A nuclear rotor with two frozen quasiparticles at spin 9: bounds from sums of squares

A rigid core with rotational constants a_k = 2, 3, 5 carries a fixed angular momentum j = (11/2, 0, 9/2). Its energy is Σ a_k (S_k − j_k)², less the constant 161.75. On the 19 states of S = 9, with [S_x, S_y] = iS_z,
H = 2 S_x² + 3 S_y² + 5 S_z² − 22 S_x − 45 S_z.
Bound the lowest eigenvalue E.

Bounds are rounded outwards (lower ones down, upper ones up). Gaps and percentages come from the printed numbers, unless stated otherwise.

A coherent state along the unit vector n has ⟨S_x²⟩ = 76.5 n_x² + 4.5, so ⟨H⟩ = 153 n_x² + 229.5 n_y² + 382.5 n_z² − 198 n_x − 405 n_z + 45. At n = (√0.667071, 0, 0.577), E ≤ −120.993. At the unrounded minimum the curvatures of ⟨H⟩/S are 43.94 and 60.94, so harmonic fluctuations would lower its −120.9932 by (√60.94 − √43.94)²/4, to −121.3399 (uncertified). With m the projection on the unrounded best n, the states m = 8 and 7 lie 52.4 and 104 above m = 9, and |⟨9|H|7⟩| ≈ 6.18. Mixing m ≥ 7 gives E ≤ −121.3646, m ≥ 5 gives E ≤ −121.3742 and m ≥ 1 gives E ≤ −121.3744.

Berezin–Lieb. H is an integral over coherent-state projectors, which resolve the identity, of a function found by S_x → 10 n_x and S_x² → 10·10.5 n_x² − 5. So E is at least that function's minimum on the sphere. The function is 210 n_x² + 315 n_y² + 525 n_z² − 220 n_x − 450 n_z − 50. Adding −81.9 (n² − 1) and completing squares, E ≥ −50 + 81.9 − 110²/128.1 − 225²/443.1 ≥ −176.810.

Real squares. Adding −0.62 times the Casimir S_x² + S_y² + S_z² = 90 gives H − 55.8 = 1.38 S_x² + 2.38 S_y² + 4.38 S_z² − 22 S_x − 45 S_z. Completing each square, E ≥ 55.8 − 11²/1.38 − 22.5²/4.38 ≥ −147.464. Equality would need the sharp values S_x ≈ 7.97, S_y = 0 and S_z ≈ 5.14, against ΔS_y ΔS_z ≥ |⟨S_x⟩|/2 ≈ 3.985.

Complex squares are positive too, and bring in the commutators:
A = 1.296 S_x + 0.621 iS_y − 9.535, A†A = 1.679616 S_x² + 0.385641 S_y² − 24.71472 S_x − 0.804816 S_z + 90.916225,
B = 4.296 S_z − 2.93 iS_y − 22.1895, B†B = 8.5849 S_y² + 18.455616 S_z² − 12.58728 S_x − 190.652184 S_z + 492.37391025.
With −0.704 times the Casimir,
H − 63.36 = 1.296 S_x² + 2.296 S_y² + 4.296 S_z² − 22 S_x − 45 S_z = A†A/1.296 + B†B/4.296 + r S_y² − 9.535²/1.296 − 22.1895²/4.296,
where r = 2.296 − 0.621²/1.296 − 2.93²/4.296 ≈ 9.0×10⁻⁵ > 0. So E ≥ 63.36 − 9.535²/1.296 − 22.1895²/4.296 ≥ −121.404.

Diagonalization gives E ≤ −121.374466, which is about 0.381 below the best coherent state's −120.9932. Gaps are shares of that 0.381. The ground state's unrounded moments give ⟨A†A/1.296⟩ ≈ 0.022, ⟨B†B/4.296⟩ ≈ 0.0062 and ⟨r S_y²⟩ ≈ 0.00048. The harmonic estimate is too high by 9.1%. The best sums of squares of polynomials of degree d in the spin give these bounds, beside the (uncertified) moments of their dual solutions. Each row has its own certificate, which isn't printed, so d = 1 can beat the rounded squares above.
d | operators | E ≥ | gap | ⟨S_x²⟩ | ⟨S_y²⟩ | ⟨S_z²⟩ | ⟨S_x⟩ | ⟨S_z⟩ | time
1 | 4 | −121.403084 | 7.5% | 55.41 | 5.40 | 29.20 | 7.36 | 5.17 | 30 ms
2 | 9 | −121.374467 | 0.00026% | 55.43 | 5.33 | 29.24 | 7.36 | 5.17 | 70 ms
exact | – | −121.374467 | – | 55.43 | 5.33 | 29.24 | 7.36 | 5.17 | –

For other spins, with the linear terms multiplied by S/9, the energy, that scale and each method's gap are below. The row S = 9 uses the figures above, and the others unrounded ones.
S | E ≤ | scale | Berezin–Lieb | real squares | d = 1 | d = 2
2 | −0.673 | 0.0453 | 30373% | 12036% | 51% | ≤0.01%
9/2 | −22.577 | 0.167 | 17164% | 7676% | 16% | ≤0.01%
9 | −121.374 | 0.381 | 14550% | 6848% | 7.5% | 0.00026%
18 | −547.927 | 0.808 | 13494% | 6519% | 3.6% | ≤0.01%
36 | −2316.858 | 1.66 | 13024% | 6375% | 1.8% | ≤0.01%